Exactly solvable pieces for the mixed-spin (5/2, 1) Heisenberg model on a bond-depleted simple cubic lattice, J = (1/3, 1/2, 1/2, 1)

Spins 5/2 (A sites) and 1 (B sites) sit on an infinite simple cubic lattice with 1/3 of its bonds removed. Its 3D cell has three sites (A1, A2, B), and A1(1,0,0) is A1 shifted by (1,0,0) cells. Each cell's six bonds form four symmetry classes:
class 1, J₁ = 1/3: A1–A1(1,0,0), A2–A2(1,0,0) (making chains)
class 2, J₂ = 1/2: B–B(0,1,0) (making chains)
class 3, J₃ = 1/2: A1–B(0,0,−1), A2–B (making three-site paths)
class 4, J₄ = 1: A1–A2 (making dimers)
H = Σ J Sᵢ·Sⱼ counts each bond once, with ħ = 1. Bound the ground-state energy per site, e.

Decimal bounds are rounded outwards (lower ones down, upper ones up). Gaps and percentages come from the printed numbers.

Let cₖ be the mean of ⟨S·S⟩ over class k. The classes have 2/3, 1/3, 2/3 and 1/3 bonds per site, so e = (2/9)c₁ + (1/6)c₂ + (1/3)c₃ + (1/3)c₄. An operator inequality on a small piece, averaged over its symmetry copies, constrains c₁, c₂, c₃ and c₄ in any state. Minimizing e under such constraints gives a lower bound. A piece's sites are numbered as listed, and a sum of spins shares its letter with its quantum number.

Single bonds allow −35/4 ≤ c₁, c₄ ≤ 25/4 for spins 5/2 and 5/2, −2 ≤ c₂ ≤ 1 for spins 1 and 1 and −7/2 ≤ c₃ ≤ 5/2 for spins 1 and 5/2, so e ≥ −229/36, with the optimum c = (−35/4, −2, −7/2, −35/4).

Stars.
(a) On the two-arm star {A1, B(0,0,−1), A2}, K = S₂+S₃ and T = S₁+K give S₁·K = (1/2)T(T+1) − (1/2)K(K+1) − 35/8, with minimum −45/4 at (K, T) = (7/2, 1) (next −37/4 at (7/2, 2), then −35/4 at (5/2, 0)). Its bonds 1–2 (class 3) and 1–3 (class 4) give c₃ + c₄ ≥ −45/4, which the last optimum's −49/4 violates.
(b) On the two-arm star {B, B(0,1,0), B(0,−1,0)}, K = S₂+S₃ and T = S₁+K give S₁·K = (1/2)T(T+1) − (1/2)K(K+1) − 1, with minimum −3 at (K, T) = (2, 1) (next −2 at (1, 0), then −1 at (1, 1) and (2, 2)). Its two bonds of class 2 give 2c₂ ≥ −3, which the last optimum's −4 violates.
(c) On the three-arm star {A1, B(0,0,−1), A2, A1(1,0,0)}, K = S₂+S₃+S₄ and T = S₁+K give S₁·K = (1/2)T(T+1) − (1/2)K(K+1) − 35/8, with minimum −35/2 at (K, T) = (6, 7/2) (next −15 at (5, 5/2), then −13 at (6, 9/2)). Its bonds 1–4 (class 1), 1–2 (class 3) and 1–3 (class 4) give c₁ + c₃ + c₄ ≥ −35/2, which the last optimum's −21 violates.
By (a), (b) and (c), e = (1/9)(c₃ + c₄) + (1/12)(2c₂) + (2/9)(c₁ + c₃ + c₄) ≥ −5/4 − 1/4 − 35/9 = −97/18, now at c = (−25/4, −3/2, −5/2, −35/4).

Complete multipartite pieces.
(d) On the square {A1, A2(1,0,0), A2, A1(1,0,0)} (opposite corners first), K = S₁+S₂, L = S₃+S₄ and T = K+L give K·L = (1/2)T(T+1) − (1/2)L(L+1) − (1/2)K(K+1), with minimum −30 at (K, L, T) = (5, 5, 0) (next −29 at (5, 5, 1)). Its bonds 1–4, 2–3 (class 1) and 1–3, 2–4 (class 4) give 2c₁ + 2c₄ ≥ −30, which the last optimum's −30 just meets.
They gain nothing, as c = (−25/4, −3/2, −5/2, −35/4) still satisfies the one inequality kept for these pieces.

Trial states give upper bounds.
Put A2 down and A1 and B up, reversing with each step along the first, second or third axis. Then 2 of 2, 1 of 1, 2 of 2 and 1 of 1 bonds are antiparallel, so c = (−25/4, −1, −5/2, −25/4) and e ≤ −161/36 < −4.4722.
On each antiparallel bond of class 2, 3 or 4, with i up and j down, now apply exp(−2iθ SˣᵢSʸⱼ), and write s = sin θ, u = cos θ. These gates commute, and a partner of spin S shortens a site's mean spin by u^(2S). Summing 2S over a site's partners gives m = 7 (A1, A2) and 14 (B). With g = uᵐ⁻¹, a gated bond's ⟨S·S⟩ is multiplied by gᵢgⱼ + s(gᵢ + gⱼ), and any other's by u^(2S) for each partner that its ends don't share:
  c₁ = −(25/4)u¹⁴
  c₂ = −u²⁶ − 2su¹³
  c₃ = −(5/2)u¹⁹ − (5/2)su⁶ − (5/2)su¹³
  c₄ = −(25/4)u¹² − (25/2)su⁶
At s = 0.09, c ≈ (−5.90412, −1.07040, −2.74711, −7.05022) and e ≤ −4.7562.

Each row keeps the pieces above it, except in the last column. Gaps run from the exact fractions above to the −4.7562 of the gated state, relative to its magnitude.
pieces added | inequalities kept for these pieces (the strongest for each left side) | e ≥ | gap | e ≥ from these and single bonds
single bonds | 8 | −6.3612 | 34% | −6.3612
stars | 13 | −5.3889 | 13% | −5.3889
complete multipartite pieces | 1 | −5.3889 | 13% | −5.8056
The last column also rests on:
  for complete multipartite pieces, e = (1/6)c₂ + (1/3)c₃ + (1/9)c₄ + (1/9)(2c₁ + 2c₄) ≥ −1/3 − 7/6 − 35/36 − 10/3 = −209/36
Of the inequalities kept in all rows together, ten aren't printed above, as no bound in the table needs them.

So −5.3889 ≤ e ≤ −4.7562. The gated state leaves slack 1.4527 in (a), 0.8592 in (b) and 1.7986 in (c). Multiplied by 1/9, 1/12 and 2/9, that is 26%, 11% and 63% of the gap of 0.6327. With e ≤ −4.7562, the inequalities above force c₁ ≤ −3.402; c₂ ≥ −1.500; c₃ ≤ −0.601; c₄ ≤ −4.185.

Varying J₁ alone also uses:
  2c₁ + c₄ ≥ −85/4, from equal weights on the three-arm star {A1, A2, A1(1,0,0), A1(−1,0,0)}
  2c₁ + c₃ ≥ −35/2, from equal weights on the three-arm star {A1, B(0,0,−1), A1(1,0,0), A1(−1,0,0)}
  2c₁ + c₃ + c₄ ≥ −95/4, from equal weights on the four-arm star {A1, B(0,0,−1), A2, A1(1,0,0), A1(−1,0,0)}
The bound is then a broken line:
J₁ | optimal c | e ≥
0 to 1 | (−25/4, −3/2, −5/2, −35/4) | −4 − (25/6)J₁
1 to 2 | (−15/2, −3/2, −5/2, −25/4) | −19/6 − 5J₁